Band minimum with Rashba spin–orbit coupling, in a centred rectangular lattice with plane group cm

A spin-½ particle in the infinite plane has H = p² + 1.5 p₁σy − 1.5 p₂σx + V, where p₁ and p₂ are the components of −i∇ along ∇x and across it (on the side of ∇y), and

V = C₁ − 0.5 C₂
C₁ = cos x sin y
C₂ = sin 2y

The coordinates are the phases bᵢ·r of the conventional cell's reciprocal basis, so ∇² = ∂x² + 0.5∂y², with energies in units of ħ²b₁²/2m. Reciprocal vectors G = (h, j) have integer entries with h + j even, and |G|² = h² + 0.5j². Bound its least energy E₁ over all Bloch vectors.

Bounds are rounded outwards (lower ones down, upper ones up), and squared distances are rounded up. Percentages come from the printed numbers.

Term by term V ≥ −(1×1 + 0.5×1) = −1.5, and subdividing the cell proves V ≥ v = −1.3. First bound E₀, the least energy of p² + V, whose eigenfunction is positive and so fully symmetric.

function | t = p² | mean square
f₁ = 1 | 0 | 1
f₂ = cos x cos y | 1.5 | 1/4
f₃ = cos x sin y | 1.5 | 1/4
f₄ = cos 2y | 2 | 1/2
f₅ = sin 2y | 2 | 1/2
f₆ = cos 2x | 4 | 1/2
f₇ = cos x cos 3y | 5.5 | 1/4
f₈ = cos 2x cos 2y | 6 | 1/4

C₁f₁ = f₃
C₂f₁ = f₅
Vf₁ = f₃ − 0.5 f₅
C₁f₃ = (1/4) f₁ − (1/4) f₄ + (1/4) f₆ − (1/4) f₈
C₂f₃ = (1/2) f₂ − (1/2) f₇
Vf₃ = 0.25 f₁ − 0.25 f₂ − 0.25 f₄ + 0.25 f₆ + 0.25 f₇ − 0.25 f₈

Orthogonal to f₁ and f₃, p² + V ≥ t + v ≥ 1.5 − 1.3 = 0.2. So E = −0.296 is a lower bound if the Schur complement of p² + V − E on f₁ and f₃ is nonnegative. Each other function lowers that by at most the product of its couplings over t + v − E, which leaves [[a, b], [b, c]], with
a = 0.296 − 0.125/0.996 ≥ 0.1704
c = 0.449 − 0.015625/0.496 − 0.03125/0.996 − 0.03125/2.996 − 0.015625/4.496 − 0.015625/4.996 ≥ 0.369
b = 0.25
As a > 0 and ac ≥ b², E₀ ≥ −0.296. From above, f₁ + u f₃ has energy (0.5 u + 0.375 u²)/(1 + 0.25 u²), and u = −0.61 gives E₀ ≤ −0.151. More functions give −0.2246 ≤ E₀ ≤ −0.2245.

Without V the least energy is min [p² − 1.5 |p|] = −0.5625, so E₁ ≥ −1.863. Multiplying the minimizing spinor plane wave by that eigenfunction gives E₁ ≤ E₀ − 0.5625 ≤ −0.787. Completing squares, H = (p₁ + 0.75σy)² + (p₂ − 0.75σx)² − 1.125 + V. A gauge field, even a matrix one, can't bring the kinetic energy below that of the spinor's modulus, so this diamagnetic inequality gives E₁ ≥ E₀ − 1.125 ≥ −1.350. Or give a share s of p² to the spin terms and the rest to V, and add the two parts' least energies. These rows include the best of s = 0.1, 0.2, …, 0.9:

s | spin part ≥ | lattice part ≥ | E₁ ≥
0.5 | −1.125 | −0.411 | −1.536
0.7 | −0.804 | −0.572 | −1.376
0.9 | −0.625 | −0.859 | −1.484

V's symmetries, with the spin turned to match, and time reversal leave 1/4 of the zone, a quadrilateral with corners Γ = (0, 0), (0, 1), (3/4, 0) and (1/4, 1). Keep 86 spinor waves, and use H ≥ p² − 1.5 |p| − 1.3 on the rest, with |p| ≥ |G| − max |k|, in a Schur complement at energy 0.6, to get a lower matrix. Cut the domain into cells, and let μ be the lower matrix's least eigenvalue at k, which is at most the lowest band there. For any point c, μ − |k − c|² is concave in k, so its least value at the corners bounds the whole cell. With rounded entries, eight triangles give E₁ ≥ −1.019:

corners | μ there | c | squared distance to c | least difference
Γ, (0, 1/2), (1/8, 1/2) | −0.882, −0.952, −0.955 | (0.07, 0.39) | 0.081, 0.011, 0.010 | −0.965
Γ, (3/8, 0), (1/2, 1/2) | −0.882, −0.957, −0.947 | (0.29, 0.29) | 0.127, 0.050, 0.067 | −1.014
Γ, (1/2, 1/2), (1/8, 1/2) | −0.882, −0.947, −0.955 | (0.29, 0.29) | 0.127, 0.067, 0.050 | −1.014
(0, 1/2), (0, 1), (1/8, 1/2) | −0.952, −0.978, −0.955 | (0.05, 0.79) | 0.045, 0.025, 0.048 | −1.003
(1/8, 1/2), (0, 1), (1/4, 1) | −0.955, −0.978, −0.985 | (0.14, 0.83) | 0.055, 0.035, 0.027 | −1.013
(1/8, 1/2), (1/2, 1/2), (1/4, 1) | −0.955, −0.947, −0.985 | (0.3, 0.75) | 0.062, 0.072, 0.034 | −1.019
(3/8, 0), (5/8, 1/4), (1/2, 1/2) | −0.957, −0.970, −0.947 | (0.49, 0.21) | 0.036, 0.020, 0.043 | −0.993
(3/8, 0), (3/4, 0), (5/8, 1/4) | −0.957, −0.985, −0.970 | (0.6, 0) | 0.051, 0.023, 0.032 | −1.008

Ritz's value at about (0.195, 1.000), found by the bisection below, gives E₁ ≤ −0.984867. The slack is the distance to the best upper bound, as a share of E₀ − E₁ ≈ 0.760. Now bisect the worst cell repeatedly, each half keeping its parent's bound if that is better. Here the corner values and distances aren't rounded.

method | E₁ ≥ | slack | time
diamagnetic | −1.350 | 48% | –
sharing, s = 0.7 | −1.376 | 51% | –
two triangles | −1.177 | 25% | 15 ms
eight triangles | −1.018 | 4.4% | 85 ms
30 triangles | −0.9885 | 0.48% | 0.3 s
120 triangles | −0.984879 | 0.0016% | 1.4 s

So −0.984879 ≤ E₁ ≤ −0.984867. At Γ the band is at least −0.882, so the minimum isn't there. The spin terms gain between 1.35 and 1.36 times what they do without V. At other couplings:

spin–orbit terms times | E₀ − E₁ | without V | a near-best k
0.5 | [0.187, 0.188] | 0.141 | (0.44, 0)
1 | [0.760, 0.761] | 0.563 | (0.20, 1.00)
1.5 | [1.581, 1.582] | 1.266 | (0, 0.25)